Temple's inequality by Wick ordering in three dimensions

(a) A particle in three dimensions has H = −∇² + V with V = x⁴/5 + x²z²/10 + y⁴/10 + y²z²/10 + 2z⁴ + x² + z² (ħ²/2m = 1). E₀ is its lowest energy. Enclose E₀ from the mean and variance of H in a Gaussian.
(b) As in (a), with V = x⁴/5 + x²z²/4 + y⁴/10 + y²z²/10 + 2z⁴ + x² + z².
(c) As in (a), with V = x⁴/5 + x²z² + y⁴/10 + y²z²/10 + 2z⁴ + x² + z².

Bounds are rounded outwards (lower ones down, upper ones up), and energy variances are rounded up. Gaps and percentages come from the rounded numbers as printed.

(a) The ground state is unchanged by every reversal of coordinates that keeps V; let E₁ be the next such level. With V₀ = x² + 4y²/9 + 25z²/9,
  V − V₀ = (1/5)(x² + z²/4)² + (1/10)(y² + z²/2 − 20/9)² + (157/80)(z² − 560/1413)² − 3400/4239
V₀'s first such excited state is the one that grows as y² times its Gaussian, at 1 + 2/3 + 5/3 + 4/3 + 4/3 = 6, so E₁ ≥ 6 − 3400/4239 > 51/10 = ρ. If E₁ ≥ ρ, then (H − E₀)(H − ρ) ≥ 0, so a state of mean energy η < ρ and variance σ² gives Temple's bounds η − σ²/(ρ − η) ≤ E₀ ≤ η.

If a Gaussian φ² gives x the variance α, the Wick powers :x²: = x² − α, :x³: = x³ − 3αx and :x⁴: = x⁴ − 6αx² + 3α² are orthogonal, with ⟨(:xⁿ:)²⟩ = n!αⁿ. Mixed powers are their products. In them, the constant term of Hφ/φ is η and the rest gives σ².

Take φ = e^(−x²/2 − y²/2 − z²), with variances (1/2, 1/2, 1/4). Then
  Hφ/φ = x⁴/5 + x²z²/10 + y⁴/10 + y²z²/10 + 2z⁴ − y² − 3z² + 4
    = (1/5):x⁴: + (1/10):x²z²: + (1/10):y⁴: + (1/10):y²z²: + 2:z⁴: + (5/8):x²: − (27/40):y²: + (1/10):z²: + 27/8
  σ² = (1/5)²(3/2) + (1/10)²(1/16) + (1/10)²(3/2) + (1/10)²(1/16) + 2²(3/32) + (5/8)²(1/2) + (27/40)²(1/2) + (1/10)²(1/8) ≤ 0.876
with 43% of that from :z⁴:. So η = 27/8 and E₀ ≥ 27/8 − 0.876/(51/10 − 27/8) = 13189/4600 > 2.867.

Take φ = e^(−2x²/3 − y²/3 − z²), with variances (3/8, 3/4, 1/4). Then
  Hφ/φ = x⁴/5 + x²z²/10 + y⁴/10 + y²z²/10 + 2z⁴ − 7x²/9 − 4y²/9 − 3z² + 4
    = (1/5):x⁴: + (1/10):x²z²: + (1/10):y⁴: + (1/10):y²z²: + 2:z⁴: − (109/360):x²: + (11/360):y²: + (9/80):z²: + 105/32
  σ² = (1/5)²(243/512) + (1/10)²(9/256) + (1/10)²(243/32) + (1/10)²(9/64) + 2²(3/32) + (109/360)²(9/32) + (11/360)²(9/8) + (9/80)²(1/8) ≤ 0.501
with 75% of that from :z⁴:. So η = 105/32 and E₀ ≥ 105/32 − 0.501/(51/10 − 105/32) > 3.005.

So 3.005 ≤ E₀ ≤ 3.282, a gap of 8.5% of the zero-point energy. Numerically (uncertified) E₀ ≈ 3.2481. On the same scale the lower bounds 2.867 and 3.005 miss it by 12% and 7.5%, and the upper bounds 3.375 and 3.282 by 3.9% and 1.0%.

(b) With V₀ = x² + 9y²/16 + 9z²/4,
  V − V₀ = x⁴/5 + (1/10)(y² + z²/2 − 45/16)² + (79/40)(z² − 155/632)² + x²z²/4 − 575/632
V₀'s first such excited state is the one that grows as y² times its Gaussian, at 1 + 3/4 + 3/2 + 3/2 + 3/2 = 25/4, so E₁ ≥ 25/4 − 575/632 > 53/10 = ρ.

Take φ = e^(−x²/2 − y²/2 − z²), with variances (1/2, 1/2, 1/4). Then
  Hφ/φ = x⁴/5 + x²z²/4 + y⁴/10 + y²z²/10 + 2z⁴ − y² − 3z² + 4
    = (1/5):x⁴: + (1/4):x²z²: + (1/10):y⁴: + (1/10):y²z²: + 2:z⁴: + (53/80):x²: − (27/40):y²: + (7/40):z²: + 543/160
  σ² = (1/5)²(3/2) + (1/4)²(1/16) + (1/10)²(3/2) + (1/10)²(1/16) + 2²(3/32) + (53/80)²(1/2) + (27/40)²(1/2) + (7/40)²(1/8) ≤ 0.906
with 41% of that from :z⁴:. So η = 543/160 and E₀ ≥ 543/160 − 0.906/(53/10 − 543/160) > 2.918.

Take φ = e^(−5x²/8 − 3y²/8 − z²), with variances (2/5, 2/3, 1/4). Then
  Hφ/φ = x⁴/5 + x²z²/4 + y⁴/10 + y²z²/10 + 2z⁴ − 9x²/16 − 9y²/16 − 3z² + 4
    = (1/5):x⁴: + (1/4):x²z²: + (1/10):y⁴: + (1/10):y²z²: + 2:z⁴: − (1/50):x²: − (11/80):y²: + (1/6):z²: + 412/125
  σ² = (1/5)²(384/625) + (1/4)²(1/25) + (1/10)²(128/27) + (1/10)²(1/9) + 2²(3/32) + (1/50)²(8/25) + (11/80)²(8/9) + (1/6)²(1/8) ≤ 0.472
with 79% of that from :z⁴:. So η = 412/125 and E₀ ≥ 412/125 − 0.472/(53/10 − 412/125) > 3.060.

So 3.060 ≤ E₀ ≤ 3.296, a gap of 7.2% of the zero-point energy. Numerically (uncertified) E₀ ≈ 3.2635. On the same scale the lower bounds 2.918 and 3.060 miss it by 11% and 6.2%, and the upper bounds 3.394 and 3.296 by 4.0% and 1.0%.

(c) With V₀ = x² + 9y²/16 + 9z²/4,
  V − V₀ = x⁴/5 + (1/10)(y² + z²/2 − 45/16)² + (79/40)(z² − 155/632)² + x²z² − 575/632
V₀'s first such excited state is the one that grows as y² times its Gaussian, at 1 + 3/4 + 3/2 + 3/2 + 3/2 = 25/4, so E₁ ≥ 25/4 − 575/632 > 53/10 = ρ.

Take φ = e^(−x²/2 − y²/2 − z²), with variances (1/2, 1/2, 1/4). Then
  Hφ/φ = x⁴/5 + x²z² + y⁴/10 + y²z²/10 + 2z⁴ − y² − 3z² + 4
    = (1/5):x⁴: + :x²z²: + (1/10):y⁴: + (1/10):y²z²: + 2:z⁴: + (17/20):x²: − (27/40):y²: + (11/20):z²: + 279/80
  σ² = (1/5)²(3/2) + (1/16) + (1/10)²(3/2) + (1/10)²(1/16) + 2²(3/32) + (17/20)²(1/2) + (27/40)²(1/2) + (11/20)²(1/8) ≤ 1.14
with 33% of that from :z⁴:. So η = 279/80 and E₀ ≥ 279/80 − 1.14/(53/10 − 279/80) = 33159/11600 > 2.858.

Take φ = e^(−5x²/8 − 3y²/8 − 9z²/8), with variances (2/5, 2/3, 2/9). Then
  Hφ/φ = x⁴/5 + x²z² + y⁴/10 + y²z²/10 + 2z⁴ − 9x²/16 − 9y²/16 − 65z²/16 + 17/4
    = (1/5):x⁴: + :x²z²: + (1/10):y⁴: + (1/10):y²z²: + 2:z⁴: + (503/3600):x²: − (101/720):y²: − (223/240):z²: + 30389/9000
  σ² = (1/5)²(384/625) + (64/2025) + (1/10)²(128/27) + (1/10)²(64/729) + 2²(128/2187) + (503/3600)²(8/25) + (101/720)²(8/9) + (223/240)²(8/81) ≤ 0.448
with 52% of that from :z⁴:. So η = 30389/9000 and E₀ ≥ 30389/9000 − 0.448/(53/10 − 30389/9000) > 3.143.

So 3.143 ≤ E₀ ≤ 3.377, a gap of 7.0% of the zero-point energy. Numerically (uncertified) E₀ ≈ 3.3354. On the same scale the lower bounds 2.858 and 3.143 miss it by 14% and 5.8%, and the upper bounds 3.488 and 3.377 by 4.6% and 1.2%.